TM gap above band 3 of a square photonic crystal of round rods, with plane group p4mm

Light in the plane of an infinite crystal obeys −∇²E = (2πν)² εE, for the field perpendicular to the plane, where ν is 1 over the vacuum wavelength. The cell is spanned by perpendicular vectors of length 1. With centres in fractional coordinates, ε = 9 in a disc of radius 0.29 centred at (1/2, 1/2); and ε = 1 elsewhere. Bound max ν₃(k) and min ν₄(k) over the Brillouin zone.

Bounds, including that on |k|, are rounded outwards (lower ones down, upper ones up). So are the percentages that bound gap/midgap, which come from the printed bounds on ν.

Wave vectors are listed in the reciprocal basis, so exp(2πi G·r) is periodic for integers G = (h, j), and |G|² = h² + j². The discs fill f = π×0.29² ≈ 0.2642 of the cell. So ε has mean 3.114 and Fourier coefficients 8 × f F S, where F = 2J₁(x)/x at x = 2π|G| × radius, and S is the mean of exp(−2πi G·r) over the centres. These are the first few, with each entry calculated from unrounded values:

G | G² | x | F | S | coefficient
(1, 0) | 1 | 1.82 | 0.639 | −1 | −1.350
(1, 1) | 2 | 2.58 | 0.370 | 1 | 0.783
(2, 0) | 4 | 3.64 | 0.042 | 1 | 0.089
(2, 1) | 5 | 4.07 | −0.046 | −1 | 0.097
(2, 2) | 8 | 5.15 | −0.132 | 1 | −0.280
(3, 0) | 9 | 5.47 | −0.126 | −1 | 0.265
(3, 1) | 10 | 5.76 | −0.110 | 1 | −0.232

Write [g] for a function's matrix in the kept plane waves. Ritz's method, with [ε], gives upper bounds. By Cauchy–Schwarz, multiplication by a positive g is at least the operator that is [1/g]⁻¹ on those waves and 0 on the rest. Apply that to g = c − ε, with a constant c > 9. The omitted waves then decouple and see ε = c. So replacing [ε] by c − [1/g]⁻¹ gives lower bounds, so long as each omitted wave has |k + G|² ≥ cν².

Symmetry and time reversal leave 1/8 of the zone, a triangle with corners Γ = (0, 0), X = (1/2, 0) and M = (1/2, 1/2). There |k| ≤ 0.7072, so c = (least omitted |G| − 0.7072)²/0.7², rounded down, serves up to ν = 0.7. Where a coarse search puts the edges:

waves | next G² | c | ν₃ at X | ν₄ at Γ | time
13 | 5 | 4.77 | ≤ 0.504, no lower bound | ≤ 0.586, no lower bound | 4 ms
45 | 16 | 22.1 | [0.4718, 0.4800] | [0.5642, 0.5685] | 11 ms
137 | 45 | 73.4 | [0.4780, 0.4791] | [0.56741, 0.56787] | 45 ms
349 | 113 | 200 | [0.47874, 0.47898] | [0.567714, 0.567813] | 0.4 s

With 349 waves, the symmetry points and corners have:

k | vacuum ν² | ν₃ | ν₄
Γ | 0, 1 (×4) | [0.471, 0.472] | [0.567, 0.568]
X | 1/4 (×2), 5/4 (×4) | [0.478, 0.479] | [0.642, 0.644]
M | 1/2 (×4) | [0.407, 0.408] | [0.587, 0.588]

The quadratic form is convex in k. So on a triangle, the top Ritz value in the centre's three lowest states is greatest at a corner, and bounds ν₃ from above. Five triangles give ν₃ ≤ 0.4952:

corners | its ν there
Γ, (1/4, 0), (1/4, 1/4) | 0.4952, 0.4854, 0.4529
(1/4, 0), X, (1/4, 1/4) | 0.4825, 0.4937, 0.4583
(1/4, 1/4), (3/8, 1/8), (1/2, 1/4) | 0.4463, 0.4693, 0.4505
(1/4, 1/4), (1/2, 1/4), M | 0.4448, 0.4501, 0.4329
(3/8, 1/8), X, (1/2, 1/4) | 0.4683, 0.4918, 0.4512

For ν₄, take the lower-bound form, replace it by its tangent in k at the centre, and add a large penalty, of rank three, on its own three lowest states there. The least eigenvalue is then at most ν₄², and concave in k, so it's least at a corner. Five triangles give ν₄ ≥ 0.5511:

corners | its ν there
Γ, (1/4, 0), (1/8, 1/8) | 0.5511, 0.6049, 0.5924
(1/8, 1/8), (1/4, 0), (1/4, 1/4) | 0.5949, 0.5975, 0.6295
(1/4, 0), X, (1/4, 1/4) | 0.6049, 0.6283, 0.6133
(1/4, 1/4), X, (1/2, 1/4) | 0.6140, 0.6217, 0.6203
(1/4, 1/4), (1/2, 1/4), M | 0.6187, 0.6172, 0.5564

Now bisect the worst cell repeatedly, each half keeping its parent's bound if that is better.

triangles | max ν₃ ≤ | min ν₄ ≥ | gap/midgap ≥ | time
1 + 1 | 0.5218 | 0.4813 | not proved | 0.1 s
5 + 5 | 0.4952 | 0.5511 | 10.6% | 0.6 s
20 + 20 | 0.4804 | 0.5677 | 16.6% | 2.8 s
80 + 20 | 0.4790 | 0.5677 | 16.9% | 5.0 s

So 0.4790 < ν < 0.5677 has no TM mode. Conversely ν₃ ≥ 0.47874 at X and ν₄ ≤ 0.567813 at Γ, which encloses both edges and limits the ratio to 17.1%. Before rounding, the cutoff's uncertainty in those two levels makes up nearly all of the enclosures' combined width. Those two Ritz states hold 95% and 58% of their electric energy where ε = 9.

With 145 waves and other sizes:

radius | max ν₃ | min ν₄
0.245 | [0.539, 0.542] | [0.579, 0.580]
0.275 | [0.495, 0.498] | [0.573, 0.575]
0.305 | [0.461, 0.464] | [0.558, 0.560]
0.335 | [0.435, 0.437] | [0.513, 0.516]

Raising ε anywhere lowers every frequency, so 0.498 < ν < 0.558 stays free of TM modes even if each radius errs independently by up to 0.015.